The second [3,1]Pᵉ level of four electrons on a many-valley donor of charge 6, by projecting the repulsion

In an isotropic effective-mass model, four electrons with spin and valley labels are bound to a fixed charge Z = 6. In the continuum and in effective hartree, H = Σᵢ(pᵢ²/2 − 6/rᵢ) + Σᵢ<ⱼ 1/rᵢⱼ. The sector [3,1]Pᵉ has an orbital function of Young symmetry [3,1] (three electrons can share an orbital, but not four), L = 1 and even parity, with multiplets at E₁ ≤ E₂ ≤ …. Enclose E₂.

Bounds and ranges are rounded outwards (lower ends down, upper ends up), with the blocks' levels rounded down. The shares kept and each step's gap come from the printed numbers.

Without repulsion the orbitals lie at −18/n², and [3,1]Pᵉ begins with 1s²2p² at −45; 1s²2p3p (two levels) at −42.5. So E₂ ≥ −42.5. As Z → ∞ the second level becomes 1s²2p3p. The hydrogenic Slater integrals of 1s²2p3p, in units of Z, are F⁰ = 5/8 for 1s²; F⁰ = 59/243, G¹ = 112/2187 for 1s2p; F⁰ = 1783/16384, G¹ = 891/65536 for 1s3p; F⁰ = 36697/390625, F² = 2022/78125, G⁰ = 96768/9765625, G² = 110592/9765625 for 2p3p.

For a projector P on pair functions, Cauchy–Schwarz gives 1/r₁₂ ≥ P(P r₁₂ P)⁻¹P (Bazley). With a single function this replaces ⟨1/r₁₂⟩ by 1/⟨r₁₂⟩. At Z = 6 the six pairs of 1s²2p3p [3,1]Pᵉ are:
pair | number | ⟨1/r₁₂⟩ | ⟨r₁₂⟩ | share kept
1s² [2]S | 1 | F⁰ = 3.750 | 0.3646 | 73%
1s2p [1,1]P° | 1.4203 | F⁰ − G¹/3 = 1.354 | 0.8969 | 82%
1s2p [2]P° | 0.5797 | F⁰ + G¹/3 = 1.559 | 0.8514 | 75%
1s3p [1,1]P° | 0.4402 | F⁰ − G¹/3 = 0.6258 | 2.106 | 76%
1s3p [2]P° | 1.5598 | F⁰ + G¹/3 = 0.6801 | 2.097 | 70%
2p3p [1,1]Pᵉ | 0.1395 | F⁰ − F²/5 + G⁰ − G²/5 = 0.5785 | 2.244 | 77%
2p3p [2]Pᵉ | 0.8605 | F⁰ − F²/5 − G⁰ + G²/5 = 0.4867 | 2.298 | 89%
Summed over pairs, that keeps 6.40 of a repulsion of 8.41.

Let P cover all pairs from 1s, 2p–3p, so that an electron outside this set feels no repulsion. Lower all omitted orbitals of each l to the first of them, written for instance ≥3d (Fox). This comparison Hamiltonian splits into blocks. The inner block, with all four in the set, has 17 states, starting at −36.900 and −35.916. The others have infinitely degenerate levels. Here are the lowest few, one for each symmetry of the core, which is named by its largest component:
1s² [2]S + ≥3d, ≥3d: −33.243 − 18/9 − 18/9 ≥ −37.243
1s²2p [2,1]P° + ≥4p: −35.465 − 18/16 ≥ −36.590
1s²2p [3]P° + ≥4p: −35.380 − 18/16 ≥ −36.505
The first undercuts −35.916, so E₂ ≥ −37.243.

Next we add hydrogenic shells or compact orbitals r^(l+j) exp(−12r), j = 0, 1, …, whose one-electron levels are also replaced by lower bounds. Compact (1,1) means one s and one p in all. At each step E₂ lies above the lesser of the two block columns, and below full CI in the same orbitals, all verified in interval arithmetic. Gaps are relative to 7.462, the best CI energy's rise above −42.5, and times leave out the integrals and the other moves.
step | added | states | inner block's second level | lowest other block | CI | gap | seconds | other moves tried, and their gaps
1 | 1s, 2p–3p | 17 | −35.916 | [2]S + ≥3d, ≥3d at −37.243 | −34.074 | 42% | 0.05 | –
2 | 4p–5p, 3d | 348 | −36.049 | [2,1]P° + ≥6p at −35.945 | −34.834 | 16% | 0.2 | compact (1,1): 34%
3 | compact (1,1) | 847 | −35.487 | [2,1]P° + ≥6p at −35.384 | −34.905 | 7.8% | 0.3 | 6p: 16%
4 | compact (2,2,1) | 2726 | −35.273 | [2,1]P° + ≥6p at −35.179 | −34.985 | 3.9% | 0.7 | 6p: 7.7%
5 | compact (3,3,2,1) | 9111 | −35.186 | [2,1]P° + ≥6p at −35.099 | −35.019 | 2.2% | 3.1 | 6p: 3.8%; 4d: 3.8%
6 | compact (5,4,3,2) | 25930 | −35.143 | [2,1]P° + ≥6p at −35.061 | −35.035 | 1.4% | 7.3 | 6p: 2.2%; 4d: 2.1%
7 | 4d | 34199 | −35.138 | [2,1]P° + ≥6p at −35.060 | −35.037 | 1.4% | 5.9 | 6p: 1.4%
8 | 6p | 42292 | −35.137 | [2,1]P° + ≥7p at −34.927 | −35.038 | 1.3% | 5.9 | –
Step 2 moves the limiting block's ≥3d to ≥4d for two electrons, worth 18(1/9 − 1/16 + 1/9 − 1/16) = 1.75, and the bound, now set by the inner block, gains 1.194. Thus −35.137 ≤ E₂ ≤ −35.038, from step 8.

These diagnostics are uncertified, and use unrounded values. The last CI state's repulsion of 6.46 comes mainly from the pair symmetries below. The fourth column is the share that the projection misses in each step's own CI state. The last is how far the second inner level, whichever state that then is, falls if this symmetry's repulsion is dropped.
symmetry | pairs | repulsion | missed at steps 1–8 | fall
[2]S | 1.00 | 3.43 | 26%, 26%, 6.4%, 3.0%, 2.1%, 1.7%, 1.7%, 1.7% | 3.52
[1,1]P° | 1.86 | 1.53 | 20%, 5.6%, 3.7%, 1.9%, 0.91%, 0.42%, 0.37%, 0.37% | 1.61
[2]P° | 2.14 | 1.20 | 17%, 6.7%, 4.3%, 2.3%, 1.2%, 0.83%, 0.75%, 0.74% | 2.71
[2]Pᵉ | 0.86 | 0.242 | 11%, 2.8%, 2.7%, 2.6%, 2.4%, 2.1%, 0.58%, 0.55% | 0.301
[1,1]Pᵉ | 0.14 | 0.0455 | 12%, 4.0%, 4.0%, 3.8%, 3.4%, 2.9%, 1.3%, 1.2% | 0.261
In all 0.074 is missed, 78% of it in [2]S pairs, against a last gap of 0.099. Traces aside, the CI state (in brackets, the inner block's) has 1.999 (1.999) s and 2.000 (2.000) p electrons, and in unscreened orbitals it includes 49% (46%) 1s²2p4p, 35% (40%) 1s²2p3p, 11% (8.9%) 1s²3p4p and 1.8% (1.7%) 1s²2p².

A core with L = 0 and even parity can't couple with a free electron to Pᵉ. The [3,1]Pᵉ continuum starts at the lowest [2,1]P° level of three electrons, which a separate calculation puts in [−34.483, −34.482]. So E₂ is bound by 0.55 to 0.66. Step 8's other eigenvalues put E₁ in [−35.896, −35.777]. With the inner block's next level in place of its second, the lower bound on E₃ first clears −35.038 at step 8, with −35.026, which proves E₃ − E₂ ≥ 0.012.

Beyond first order, Δ = E₂ + (85/72)Z² − 1.40223Z lies in [−1.051, −0.951]. Projection and CI at other charges give:
Z = 4 (1s, 2p–7p, 3d–4d, 4f + 14 compact): E₂ in [−14.344, −14.250], Δ in [−1.065, −0.970]
Z = 10 (1s, 2p–4p + 25 compact): E₂ in [−105.126, −104.957], Δ in [−1.093, −0.923]